The ground-state spin of Fe₇ as a sawtooth chain of 3 triangles

All 7 sites are Fe³⁺ (s = 5/2). H = Σ J Sᵢ·Sⱼ over 9 bonds (model values, cm⁻¹):
J = 60 on 1–3, 3–5, 5–7
J = 10 on 1–2, 2–3, 3–4, 4–5, 5–6, 6–7
Without diagonalizing, which total spin from 1/2 to 35/2 has the least energy E(S)? M is the total Sᶻ.

Bounds are rounded outwards (lower ones down, upper ones up). Differences and the percentage come from the printed bounds.

Lieb–Mattis fails on the loop 1–2–3–1, with its 3 antiferromagnetic bonds. A best collinear state turns 3, 7 down and frustrates 1–2, 4–5, 5–6, for an energy −1500 + 2×187.5 = −1125 and |M| = 15/2. Others tie with it at |M| = 5/2.

S(A) sums the spins on the sites A, and a ⊗ b → c gives the sizes of two spins and of their sum. In a coupled state Sᵢ acts as gᵢS(A) (projection theorem), with g = 1 at first. Joining A to B adds the energy K times the product S(A)·S(B), where K = Σ J gᵢgⱼ over the bonds between them:
  Align S(1,5) to 5: g = 1/2.
  Align S(3,7) to 5: g = 1/2.
  S₂ with S₄, 5/2 ⊗ 5/2 → 0: product (0 − 8.75 − 8.75)/2 = −8.75, K = 0, energy 0.
  S(1,5) with S(3,7), 5 ⊗ 5 → 0: product (0 − 30 − 30)/2 = −30, K = 3×60×(1/2)×(1/2) = 45, energy −1350.
So min E ≤ −1350, with S = 5/2 carried by S₆. A matrix-product state certifies E(5/2) ≤ −1382.2. Any sector with a lower bound above that is out.

Split H − 60M into solvable pieces, whose minima add up to a lower bound. M′ is a piece's own M:
  25 S₁·S₃ − 25M′ is least at 5/2 ⊗ 5/2 → 0: 25×(−8.75) − 25×0 = −218.75; likewise S₅·S₇
  25 S₃·S(1,5) is least at 5/2 ⊗ 5 → 5/2: 25×(−15) = −375; likewise S₅·S(3,7)
  5 S(1,2,3)² − 35M′ is least at spin 5/2: 5×8.75 − 35×(5/2) = −43.75; likewise S(5,6,7)²
  5 S(3,4,5)² is least at spin 1/2: 5×0.75 = 3.75
Bonds in several pieces get their full J: 2×25 + 10 = 60 on 1–3, 3–5 (and bonds equivalent by symmetry). The pieces' fields total 35 + 25 = 60 on 1, 3, 5, 7; 35 on 2, 6; 0 on 4. The field missing on single spins costs at most 2×25×(5/2) + 60×(5/2) = 275. Subtract the squares' s(s+1) terms, 393.75. The sum is −2×218.75 − 2×375 − 2×43.75 + 3.75 − 275 − 393.75 = −1940, so at M = S, E(S) ≥ −1940 + 60S. That reaches −1382.2 at S ≈ 9.30, and excludes S ≥ 19/2.

A moment bound minimizes ⟨H⟩ requiring only ⟨O†O⟩ ≥ 0 for spin polynomials O of a given degree (at degree 3, scalars and vectors on connected sites), and that S² acts as S(S+1) in the moments used. Optimality adds two facts about a sector's lowest state: ⟨[H, Sᵢ·Sⱼ×Sₖ]⟩ = 0, and ⟨[O, [H, O]]⟩ ≥ 0 for O = Σ c Sᵢ·Sⱼ. Certified bounds on E(S) (costs are for S = 5/2), with a dash where one wasn't run:
S | multiplets | degree 1 (12 moments, <0.1 s) ≥ | degree 2 (135, <0.1 s) ≥ | + optimality (135, 0.1 s) ≥ | + degree 3 (449, 0.4 s) ≥ | trial ≤
1/2 | 1050 | −1596.9 | −1389.5 | −1387.8 | −1382.7 | −1381.1
3/2 | 1974 | −1596.9 | −1390.2 | −1388.6 | −1383.2 | −1381.8
5/2 | 2666 | −1596.9 | −1390.3 | −1388.8 | −1383.3 | −1382.2
7/2 | 3060 | −1596.9 | −1390.0 | −1388.5 | −1383.0 | −1381.7
9/2 | 3150 | −1596.9 | −1389.1 | −1387.7 | −1382.5 | −1380.8
11/2 | 2975 | −1596.9 | −1387.5 | −1386.2 | −1381.5 | –
13/2 | 2604 | −1596.9 | −1385.0 | −1383.8 | −1379.8 | –
15/2 | 2121 | −1596.8 | −1375.4 | – | – | –
17/2 | 1610 | −1578.8 | −1323.6 | – | – | –
The spins not listed are already excluded.

Degree 1 removes none; degree 2 removes S = 15/2 and 17/2; optimality removes none; degree 3 removes S = 11/2 and 13/2. E(5/2) is enclosed to 1.1 cm⁻¹ (0.080% of 1382.2). The bounds don't decide among S = 1/2 to 9/2. The trial energy for S = 3/2 is 0.4 cm⁻¹ above that for 5/2, and E(3/2) is enclosed to 1.4.

Uncertified mean ⟨Sᶻᵢ⟩ at M = S = 5/2 in the last relaxation (trial state in brackets): 0.12 (0.13) on {1,7}, 0.12 (−0.001) on {2,6}, −0.12 (−0.13) on {3,5}, 2.26 (2.49) on {4}. Over all sites they add up to M, apart from rounding.